Bounds from closed walks for the mass-imbalanced Hubbard model on a chain with four-rings and three sites per cell at n = 1

Spin-½ electrons move on an infinite one-dimensional lattice with sites A, B and C in each cell. Each cell's bonds, with the far end's cell offset in brackets, are of three types:
  α: A–B, A–C
  β: A–A(1)
  γ: B–C(1)
Coordination numbers are 4 for A, and 2 for B and C.

  H = Σ_bonds [−t↑ T↑_ij − t↓ T↓_ij] + Σ_sites U d_i,

with T↑_ij = c†_i↑ c_j↑ + h.c., T↓_ij = c†_i↓ c_j↓ + h.c., n_i = n_i↑ + n_i↓ and d_i = n_i↑ n_i↓. Here t↑ = 1, t↓ = 0.8 and U = 1. There is n = 1 electron per site, with any magnetization, and e is the ground-state energy per site. What do closed walks prove about e and ⟨d⟩?

Bounds are rounded outwards (lower ones down, upper ones up). Gaps come from the printed bounds, as does the percentage after “at least”, which is rounded down.

The Langer–Mattis bound. The lattice is bipartite, so averaging over particle–hole conjugation makes every ⟨n_iσ⟩ = ½. Then b_iσ = (2n_i,−σ − 1)c_iσ has {b, b†} = 1 and ⟨{c, b†}⟩ = 0, so c and b obey Pauli's principle as two orbitals would. Since d = (c†b + b†c)/4 + n_σ/2, H is quadratic in them apart from U/4 per site, and a level ε of the spin-up hopping matrix gives the block [[ε, 5/36], [5/36, 0]] for spin up and 0.8 times that for spin down, with U shared in the ratio of the hoppings. Filling the negative levels gives
  e ≥ 0.25 − avg √(0.81ε² + 0.0625),
where avg is the mean over that matrix's spectrum. The Fermi sea of the mean hopping in a staggered magnetic field ±Δ has ⟨d_i⟩ = ¼ − m_i², m_i being its staggered shift of ⟨n_i↑⟩. With |U|m² ≥ 2Δm − Δ²/|U|,
  e ≤ 0.25 + Δ² − avg √(0.81ε² + Δ²).

At wave number k the levels solve ε³ + (2 cos k)ε² − 3ε = 0. Let w count the walks of j steps to each site. Then Σw², averaged over the start, is M_2j = avg ε^2j.
  From A, by j:
    1: 1 on A(−1), B, C, A(1). Σw² = 4.
    2: 4 on A; 2 on B(−1), C(1); 1 on A(−2), C(−1), B(1), A(2). Σw² = 28.
    3: 8 on A(−1), A(1); 6 on B, C; 2 on B(−2), C(2); 1 on A(−3), C(−2), B(2), A(3). Σw² = 212.
    4: 28 on A; 14 on B(−1), C(1); 12 on A(−2), A(2); 10 on C(−1), B(1); 2 on B(−3), C(3); 1 on A(−4), C(−3), B(3), A(4). Σw² = 1676.
    5: 64 on A(−1), A(1); 42 on B, C; 22 on B(−2), C(2); 16 on A(−3), A(3); 14 on C(−2), B(2); 2 on B(−4), C(4); 1 on A(−5), C(−4), B(4), A(5). Σw² = 13604.
    6: 212 on A; 116 on A(−2), A(2); 106 on B(−1), C(1); 86 on C(−1), B(1); 30 on B(−3), C(3); 20 on A(−4), A(4); 18 on C(−3), B(3); 2 on B(−5), C(5); 1 on A(−6), C(−5), B(5), A(6). Σw² = 112380.
  From B (and likewise C), by j:
    1: 1 on A, C(1). Σw² = 2.
    2: 2 on B, A(1); 1 on A(−1), C. Σw² = 10.
    3: 6 on A; 4 on C(1); 2 on B(−1), B(1), A(2); 1 on A(−2), C(−1). Σw² = 66.
    4: 14 on A(1); 10 on A(−1), B; 8 on C; 4 on C(2); 2 on B(−2), B(2), A(3); 1 on A(−3), C(−2). Σw² = 490.
    5: 42 on A; 24 on C(1); 22 on A(2); 18 on B(−1), B(1); 14 on A(−2); 12 on C(−1); 4 on C(3); 2 on B(−3), B(3), A(4); 1 on A(−4), C(−3). Σw² = 3842.
    6: 106 on A(1); 86 on A(−1); 66 on B; 60 on C; 40 on C(2); 30 on A(3); 26 on B(−2), B(2); 18 on A(−3); 16 on C(−2); 4 on C(4); 2 on B(−4), B(4), A(5); 1 on A(−5), C(−4). Σw² = 31050.
So M_2 = (4 + 2 × 2)/3 = 8/3, M_4 = (28 + 2 × 10)/3 = 16, M_6 = (212 + 2 × 66)/3 = 344/3, M_8 = (1676 + 2 × 490)/3 = 2656/3, M_10 = 7096 and M_12 = 58160.

In x = ε², the square root has negative even derivatives and positive odd ones. So Gauss's quadrature overestimates its mean, and Radau's, with an extra node at x = 0, underestimates it.
  One Gauss node, at M_2: e ≥ 0.25 − √(0.81 × 8/3 + 0.0625) ≥ −1.2409.
  One Radau node, at M_4/M_2 = 6 with weight M_2²/M_4 = 4/9, and Δ = 0.3: 0.25 + 0.09 − (5/9) × 0.3 − (4/9)√(0.81 × 6 + 0.09) gives e ≤ −0.8154.
More nodes are zeros of the orthogonal polynomials P_(j+1) = εP_j − a_j P_(j−1), with a_j = 8/3, 10/3, 2.1, 173/70, 2080/1211, 7308/2249. Each sum is of weight × square root, and its bound is certified from unrounded values.
  Gauss, to M_6: 10x² − 81x + 56 = 0 at 0.76328 and 7.33672; 0.71044 × 0.82508 + 0.28956 × 2.45056 ≈ 1.29575, so e ≥ −1.0458.
  Radau, to M_8, Δ = 0.24: 7x² − 74x + 143 = 0 at 2.54524 and 8.02619; 0.40326 × 0.24000 + 0.38732 × 1.45576 + 0.20942 × 2.56102 ≈ 1.19696, so e ≤ −0.8893.
  Gauss, to M_10: 173x³ − 2126x² + 5941x − 1664 = 0 at 0.31460, 3.69096 and 8.28346; 0.54420 × 0.56332 + 0.27874 × 1.74705 + 0.17706 × 2.60233 ≈ 1.25430, so e ≥ −1.0043.
  Radau, to M_12, Δ = 0.22: 13x³ − 202x² + 893x − 988 = 0 at 1.66847, 5.34014 and 8.52984; 0.35223 × 0.22000 + 0.33818 × 1.18316 + 0.16877 × 2.09139 + 0.14082 × 2.63772 ≈ 1.20202, so e ≤ −0.9036.
Walks of 16 steps give −0.9835 ≤ e ≤ −0.9063, and of 24 steps give −0.9699 ≤ e ≤ −0.9070, and of 32 steps give −0.9688 ≤ e ≤ −0.9070, in <0.1 s. By Radau's rule the lower formula is at most −0.9686.

Anderson's bound instead spreads one cell of H − μN over equivalent terms of an operator h on the sites A0 B0 A1 B1 C1 A2, numbered from 1, and takes its lowest level over all particle numbers. Sites are named by position, so B1 is site B of cell 1. The best weights, at μ = 0.5, round to
  h = −0.63 T↓_12 − 0.14 T↓_34 − 0.83 T↓_35 − 0.67 T↓_13 − 0.13 T↓_36 − 0.8 T↓_25 − 0.8 T↑_12 − 0.17 T↑_34 − 1.03 T↑_35 − 0.84 T↑_13 − 0.16 T↑_36 − T↑_25 − 0.29 d_1 + 1.29 d_3 + 1.21 d_2 + 0.79 d_5 + 0.15 n_1 − 0.65 n_3 − 0.6 n_2 − 0.4 n_5.
With 0, 1, 2, … electrons the lowest levels are about 0.00, −2.28, −3.99, −4.37, −4.482, −4.482, −4.482, −4.481, −4.478, −4.37, −3.98, −2.28, 0.00. The proved minimum gives e ≥ [−4.4817 + 0.5 × 3]/3 = −0.9939. A separate certificate, not shown, has less rounded coefficients, and its own minimum over all particle numbers gives −0.9935.
Below, U varies, and the best bounds' gap is relative to |upper bound|.
U | Langer–Mattis | cluster | upper bound | gap
0.25 | −1.0811 | −1.1430 | −1.0658 | 1.4%
0.5 | −1.0416 | −1.0904 | −1.0117 | 3.0%
1 | −0.9688 | −0.9935 | −0.9070 | 6.8%
2 | −0.8432 | −0.8273 | −0.7198 | 15%
4 | −0.6565 | −0.5936 | −0.4686 | 27%
The cluster is better at U = 2 and 4. At large U the two formulas tend to −4.32/|U| and −2.16/|U|.

At U = 1, a matrix-product state of bond dimension 100 improves the upper bound to −0.9206, so at least 22% of the gap between the two 32-step bounds lies on the upper side. Thus −0.9688 ≤ e ≤ −0.9206. The lower bound comes from walks of 32 steps, by a separate certificate that is not shown. Since e is concave in U with slope ⟨d⟩, the chord to U = 4 gives ⟨d⟩ ≥ (−0.5936 + 0.9206)/3 ≥ 0.109, and that to U = 0 gives ⟨d⟩ ≤ (−0.9206 + 1.1275)/1 ≤ 0.207. The bound −1.1275 at U = 0 is from the same Gauss rule. Uncertified, the 32-step lower bound's slope is 0.139, and the best trial state has 0.179.